Four electrons in a row of four wells, in one dimension

Four electrons (ħ = m = 1) move in the continuum on the whole line, in the potential v(x) = −5.5 exp(−(x + 3.75)²) − 5.5 exp(−(x + 1.25)²) − 5 exp(−(x − 1.25)²) − 5 exp(−(x − 3.75)²). They have the softened Coulomb repulsion w(r) = 1/√(r² + 0.25). E is the lowest singlet, and E′ the lowest triplet.

Bounds, including those on v and orbital energies, are rounded outwards (lower ones down, upper ones up). Gaps come from the printed numbers.

Cutting the line at ±8 with Neumann conditions can only lower E, and v ≥ −0.001 outside. With one, two, three or four electrons out there, their repulsion dropped and the rest bounded as below, the energy is at least −11.190 − 0.001 = −11.191, −7.852 − 2 × 0.001 = −7.854, −4.197 − 3 × 0.001 = −4.200 or −4 × 0.001 = −0.004. So a lower bound for |x| < 8 holds on the whole line, up to −11.191.

Inside the cuts, orbitals 1 to 4 have energies of at least −4.197, −4.049, −3.772, −3.613. Dropping w gives E ≥ −2 × 4.197 − 2 × 4.049 = −16.492.

A preliminary trial state gives E ≤ −13.85. Bazley's inequality w ≥ P[P(w + c)⁻¹P]⁻¹P − c holds for any projection P and shift c > 0. If P keeps the orbital products with energy under the cutoff −13.85 + 6c, all others stay at or above −13.85, and a finite matrix gives the bound. Projected singly, the pairs in the orbitals (1,1,2,2), even or odd under exchange, would trade means for harmonic means:
pair | number | ⟨w⟩ | 1/⟨1/(w + 0.2)⟩ − 0.2
(1,1) even | 1 | 0.998 | 0.723
(1,2) odd | 3 | 0.836 − 0.412 ≈ 0.424 | 0.397
(1,2) even | 1 | 0.836 + 0.412 ≈ 1.248 | 0.975
(2,2) even | 1 | 1.009 | 0.690
First order is about −16.492 + 0.998 + 3 × 0.424 + 1.248 + 1.009 ≈ −11.965. The cutoff −12.65 keeps 88 singlets and gives −13.870. The best trial state's main configurations in the first eight orbitals have these uncertified weights.
orbitals | energy | in that matrix's lowest state | in the best trial state
(1,1,3,3) | −2 × 4.197 − 2 × 3.772 = −15.938 | 0.2562 | 0.2536
(2,2,3,3) | −2 × 4.049 − 2 × 3.772 = −15.642 | 0.1308 | 0.1357
(1,1,4,4) | −2 × 4.197 − 2 × 3.613 = −15.620 | 0.1218 | 0.1274
(1,2,3,3) | −4.197 − 4.049 − 2 × 3.772 = −15.790 | 0.0981 | 0.0970
(1,2,3,4) | −4.197 − 4.049 − 3.772 − 3.613 = −15.631 | 0.0777 | 0.0746
(2,2,4,4) | −2 × 4.049 − 2 × 3.613 = −15.324 | 0.0593 | 0.0650
(1,1,3,4) | −2 × 4.197 − 3.772 − 3.613 = −15.779 | 0.0524 | 0.0513
all others | – | 0.2037 | 0.1954

Rayleigh–Ritz with walls at ±8 gives upper bounds, and gaps are relative to w's effect, 2.63.
c | cutoff | Neumann states | lower | upper | gap | time
0.2 | −12.65 | 88 | −13.870 | −13.856 | 0.53% | 0.14 s
0.5 | −10.85 | 268 | −13.8616 | −13.8588 | 0.11% | 0.28 s
1 | −7.85 | 961 | −13.85995 | −13.85929 | 0.025% | 1.3 s
So −13.85995 ≤ E ≤ −13.85929. Removing electrons in turn (the least spin is lowest, by Lieb–Mattis) leaves three electrons in [−11.18931, −11.18918], costing 2.66998 to 2.67077, then two electrons in [−7.85174, −7.85173], costing 3.33744 to 3.33758, then one electron in [−4.19681, −4.19680], costing 3.65492 to 3.65494.

The same method encloses the other states.
state | bound without w (inside the cuts) | main orbitals and weight | lower | upper | minus E
lowest triplet | −16.215 | (1,2,3,3), 24% | −13.84768 | −13.84700 | [0.01161, 0.01295]
lowest quintet | −15.631 | (1,2,3,4), 99% | −13.80949 | −13.80932 | [0.04980, 0.05063]
The ratio of the quintet's excitation energy to the triplet's lies in [3.84, 4.37].

Other repulsions give:
w | E | E′ − E
0.1/√(r² + 0.25) | [−16.04554, −16.04454] | [0.13688, 0.13841]
0.25/√(r² + 0.25) | [−15.4855, −15.4829] | [0.0120, 0.0170]
0.5/√(r² + 0.25) | [−14.8394, −14.8368] | [0.0069, 0.0153]
1.5/√(r² + 0.25) | [−12.94217, −12.94147] | [0.00657, 0.00897]